A ring of 17 squares around 1/6 of a flux quantum

A · · · ·
B C D E F
G H ○ I J
K ○ ○ ○ L
M N O P Q

A flux f = 1/6 threads the hole ○, and the lettered unit squares are field-free, with Neumann walls. Bound the lowest eigenvalue λ₁ of the continuum magnetic Laplacian.

Bounds, including those on the difference between two levels, are rounded outwards (lower ones down, upper ones up). Gaps and that difference come from the printed bounds.

For an upper bound, let ψ have constant modulus, and let its phase change only across the strips from the hole to the outside: D, K, L, N, O and P of length 1; CH, EI, GH and IJ of length 2. They cross at right angles in H and I, and add like resistors, to Σ1/length = 8, so λ₁ ≤ (π/3)²/(17×8) ≤ 0.00807.

From below, split ψ into its means on the squares and a remainder, which costs at least π². That gives 1/λ₁ ≤ 1/a + 1/π², where a is the lowest level of the squares' graph Laplacian, with the phase π/3 on MN. Less 0.00535, that matrix has these Gaussian pivots:

square | neighbours | diagonal | pivot
A | B | 0.99465 | 0.995
B | A C G | 2.99465 | 1.989
C | B D H | 2.99465 | 2.492
D | C E | 1.99465 | 1.593
E | D F I | 2.99465 | 2.367
F | E J | 1.99465 | 1.572
G | B H K | 2.99465 | 2.356
H | C G | 1.99465 | 0.774
I | E J | 1.99465 | 1.419
J | F I L | 2.99465 | 1.178
K | G M | 1.99465 | 1.143
L | J Q | 1.99465 | 1.118
M | K N | 1.99465 | 1.098
N | M O | 1.99465 | 1.084
O | N P | 1.99465 | 1.072
P | O Q | 1.99465 | 1.062
Q | L P | 1.99465 | 2.1×10⁻⁵

All 17 are positive, so a > 0.00535 and λ₁ ≥ 0.00534. On Crouzeix–Raviart triangles of diameter h:

h | edges | Liu's bound | linear Ritz | gap/Ritz | time
1 | 117 | 0.00585 | 0.00707 | 17% | 10 ms
1/2 | 438 | 0.00613 | 0.00662 | 7.4% | 30 ms
1/4 | 1692 | 0.00626 | 0.00646 | 3.1% | 50 ms
1/8 | 6648 | 0.006314 | 0.006392 | 1.2% | 0.2 s

Given Liu's bound on a higher level, Lehmann–Goerisch with quartic elements encloses two.

f | graph bound | given | λ₁ | λ₂ | strips' bound
1/12 | 0.00133 | λ₃ ≥ 0.266 | 0.001594 to 0.001595 | 0.1832 to 0.1833 | π²/4896 ≤ 0.00202
1/6 | 0.00534 | λ₃ ≥ 0.294 | 0.006351 to 0.006353 | 0.1569 to 0.1570 | π²/1224 ≤ 0.00807
1/4 | 0.0118 | λ₃ ≥ 0.324 | 0.01418 to 0.01419 | 0.1302 to 0.1303 | π²/544 ≤ 0.0182
1/3 | 0.0208 | λ₃ ≥ 0.351 | 0.02482 to 0.02483 | 0.1055 to 0.1056 | π²/306 ≤ 0.0323
5/12 | 0.0314 | λ₃ ≥ 0.371 | 0.03731 to 0.03732 | 0.08441 to 0.08442 | 25π²/4896 ≤ 0.0504
1/2 | 0.0388 | λ₃ ≥ 0.378 | 0.04554 to 0.04556 | 0.07327 to 0.07329 | π²/136 ≤ 0.0726

At f = 1/2 they avoid crossing by 0.0277 to 0.0278, and the lower quartic state has these probabilities, in percent and uncertified:

10.5    ·    ·    ·    ·
 9.7  9.6  9.0  8.0  7.4
 8.2  8.9    ○  7.2  6.1
 5.4    ○    ○    ○  3.5
 3.1  1.3  0.1  0.4  1.6